Casimir bounds for Fe₆Mn₄ as a tetrahedron with a bridging site beside each edge

Sites 1, 2, 3, 4 are Mn²⁺ (s = 5/2); sites 5…10 are Fe³⁺ (s = 5/2). H = Σ J Sᵢ·Sⱼ over 18 bonds (model values, cm⁻¹):
J = 20 on 1–5, 1–6, 1–7, 2–5, 2–8, 2–9, 3–6, 3–8, 3–10, 4–7, 4–9, 4–10
J = 1 on 1–2, 1–3, 1–4, 2–3, 2–4, 3–4
Bound E₀, the lowest of its 6.0×10⁷ energies, by splitting H into solvable pieces.

Bounds, including those in the coupled state's steps, are rounded outwards (lower ones down, upper ones up). Gaps, the slack and its shares come from the printed numbers.

If H is a sum of pieces, E₀ is at least the sum of their lowest eigenvalues. S(A) sums the spins on the sites A, so S(A)² = Σ s(s+1) + 2Σ Sᵢ·Sⱼ. Two such spins of sizes a and b, coupled to c (written a ⊗ b → c), have S(A)·S(B) = [c(c+1) − a(a+1) − b(b+1)]/2. Images are under the 24 symmetries generated by (3 4)(6 7)(8 9), (2 3)(5 6)(9 10) and (1 2)(6 8)(7 9).

Minimizing each bond, E₀ ≥ −6×(5/2)×(5/2 + 1) − 12×20×(5/2)×(5/2 + 1) = −2152.5. That would need S₁·S(2…7) = −6×8.75 = −52.5, below its minimum −40.

A star is a site with some of its neighbours. A linear program shares the couplings among stars:
  0.5 S₁·S(2,5,6,7) ≥ −0.5×(5/2)×(10 + 1) = −13.75 [12 images]
  18.5 S₁·S(5,6,7) ≥ −18.5×(5/2)×(15/2 + 1) = −393.125; likewise S₂·S(5,8,9), S₃·S(6,8,10) and S₄·S(7,9,10)
Pairs in several pieces get their full J: 2×0.5 = 1 on 1–2; 18.5 + 3×0.5 = 20 on 1–5 (and pairs equivalent by symmetry). So E₀ ≥ −12×13.75 − 4×393.125 = −1737.5. No weights do better: ⟨Sᵢ·Sⱼ⟩ = −6.25 on 1–2, 1–3, 1–4, 2–3, 2–4, 3–4; −85/12 on 1–5, 1–6, 1–7, 2–5, 2–8, 2–9, 3–6, 3–8, 3–10, 4–7, 4–9, 4–10 obeys all such inequalities at this energy. But it makes S(1,2,3,4)² = 35 + 2×(−6×6.25) = −40, below its minimum 0.

Adding triangles and tetrahedra:
  19 S₁·S(5,6,7) ≥ −19×(5/2)×(15/2 + 1) = −403.75; likewise S₂·S(5,8,9), S₃·S(6,8,10) and S₄·S(7,9,10)
  0.5 S(1,2,5)² ≥ 0.5×(1/2)×(3/2) = 0.375; likewise S(1,3,6)², S(1,4,7)², S(2,3,8)², S(2,4,9)² and S(3,4,10)²
Pairs in several pieces get their full J: 19 + 1 = 20 on 1–5 (and pairs equivalent by symmetry). Subtract the squares' s(s+1) terms, 9×8.75 = 78.75. So E₀ ≥ −4×403.75 + 6×0.375 − 78.75 = −1691.5. Bicliques such as S(1,2)·S(3,4,5) gain nothing.

S(A)², S(B)² and S(A)·S(B) commute, so mixed pieces are solvable too, bonded or not:
  S(1,2,3,4)·S(5…10) + 0.5 S(1,2,3,4)² is least at 10 ⊗ 15 → 5: (−160) + 0.5×110 = −105
  −0.5 S(5,6)·S(4,7,9,10) + 0.25 S(4,7,9,10)² is least at 5 ⊗ 5 → 10: −0.5×25 + 0.25×30 = −5 [12 images]
  17.5 S₁·S(5,6,7) + 1.75 S(5,6,7)² is least at 5/2 ⊗ 15/2 → 5: 17.5×(−21.25) + 1.75×63.75 = −260.3125 [4 images]
  −3 S(5,10)·S(6,9) + S(5,10)² + S(6,9)² is least at 5 ⊗ 5 → 10: −3×25 + 30 + 30 = −15 [3 images]
Pairs in several pieces get their full J: 17.5 + 1 + 3×0.5 = 20 on 1–5; 1 − 2×0.5 = 0 on 1–8; 3.5 + 3×0.5 − 4×0.5 − 3 = 0 on 5–6; 2×2 − 8×0.5 = 0 on 5–10 (and pairs equivalent by symmetry). Subtract the squares' s(s+1) terms, 47×8.75 = 411.25. So E₀ ≥ −105 − 12×5 − 4×260.3125 − 3×15 − 411.25 = −1662.5.

Any state's mean energy bounds E₀ from above. A collinear state with 5…10 down frustrates 1–2, 1–3, 1–4, 2–3, 2–4, 3–4 and gives −12×125 + 6×6.25 = −1462.5. In a coupled state Sᵢ acts as gᵢS(A) (projection theorem), with g = 1 at first. Joining A to B adds the energy K times the product S(A)·S(B), where K = Σ J gᵢgⱼ over the bonds between them:
  Align S(2,3) to 5: g = 1/2, inner bonds 1×6.25 = 6.25.
  Align S(5,6,7) to 15/2: g = 1/3.
  Align S(9,10) to 5: g = 1/2.
  S₁ with S(5,6,7), 5/2 ⊗ 15/2 → 5: product (30 − 8.75 − 63.75)/2 = −21.25, K = 3×20×(1/3) = 20, energy −425; g scales by (8.75 − 21.25)/30 = −5/12 and 17/12.
  S(1,5,6,7) with S(9,10), 5 ⊗ 5 → 10: product (110 − 30 − 30)/2 = 25, K = 0, energy 0; g scales by 1/2 and 1/2.
  S(1,5,6,7,9,10) with S₄, 10 ⊗ 5/2 → 15/2: product (63.75 − 110 − 8.75)/2 = −27.5, K = 1×(−5/24) + 20×(17/72) + 2×20×(1/4) = 1045/72, energy < −399.13; g scales by (110 − 27.5)/63.75 = 22/17 and −5/17.
  S(1,4,5,6,7,9,10) with S₈, 15/2 ⊗ 5/2 → 10: product (110 − 63.75 − 8.75)/2 = 18.75, K = 0, energy 0; g scales by (63.75 + 18.75)/110 = 3/4 and 1/4.
  S(1,4…10) with S(2,3), 10 ⊗ 5 → 5: product (30 − 110 − 30)/2 = −55, K = 2×1×(−55/272)×(1/2) + 2×1×(−15/68)×(1/2) + 2×20×(11/48)×(1/2) + 2×20×(1/4)×(1/2) + 2×20×(33/136)×(1/2) = 11435/816, energy < −770.74.
So E₀ ≤ 6.25 − 425 − 399.13 − 770.74 < −1588.6, with S = 5.

method | certified E₀ | relative gap to −1633.6
18 bonds | ≥ −2152.5 | 32%
+ 234 stars | ≥ −1737.5 | 6.4%
+ 11 triangles and tetrahedra | ≥ −1691.5 | 3.5%
+ 21 bicliques | ≥ −1691.5 | 3.5%
20 pieces as above | ≥ −1662.5 | 1.8%
SDP, ⟨O†O⟩ ≥ 0 for O linear in the spins (5 moments, <0.1 s) | ≥ −2047.6 | 25%
SDP, O quadratic (69 moments, <0.1 s) | ≥ −1636.0 | 0.15%
collinear | ≤ −1462.5 | 10%
coupled | ≤ −1588.6 | 2.8%
matrix-product state (80 multiplets kept, S = 5, 3 s) | ≤ −1633.6 | 0

Uncertified ⟨Sᵢ·Sⱼ⟩, averaged over images, in the matrix-product state (coupled state in brackets): 5.69 (5.87) on 1–2, −6.95 (−6.77) on 1–5. The last split's slack, −1633.6 + 1662.5 = 28.9, divides among its pieces by how far their means in that state (from unrounded correlations) exceed their minima:
piece | mean | minimum | share with images
17.5 S₁·S(5,6,7) + 1.75 S(5,6,7)² | −256.23 | −260.3125 | 57%
S(1,2,3,4)·S(5…10) + 0.5 S(1,2,3,4)² | −99.9 | −105 | 18%
−0.5 S(5,6)·S(4,7,9,10) + 0.25 S(4,7,9,10)² | −4.67 | −5 | 14%
−3 S(5,10)·S(6,9) + S(5,10)² + S(6,9)² | −13.85 | −15 | 12%
Rounding makes the shares total 101%.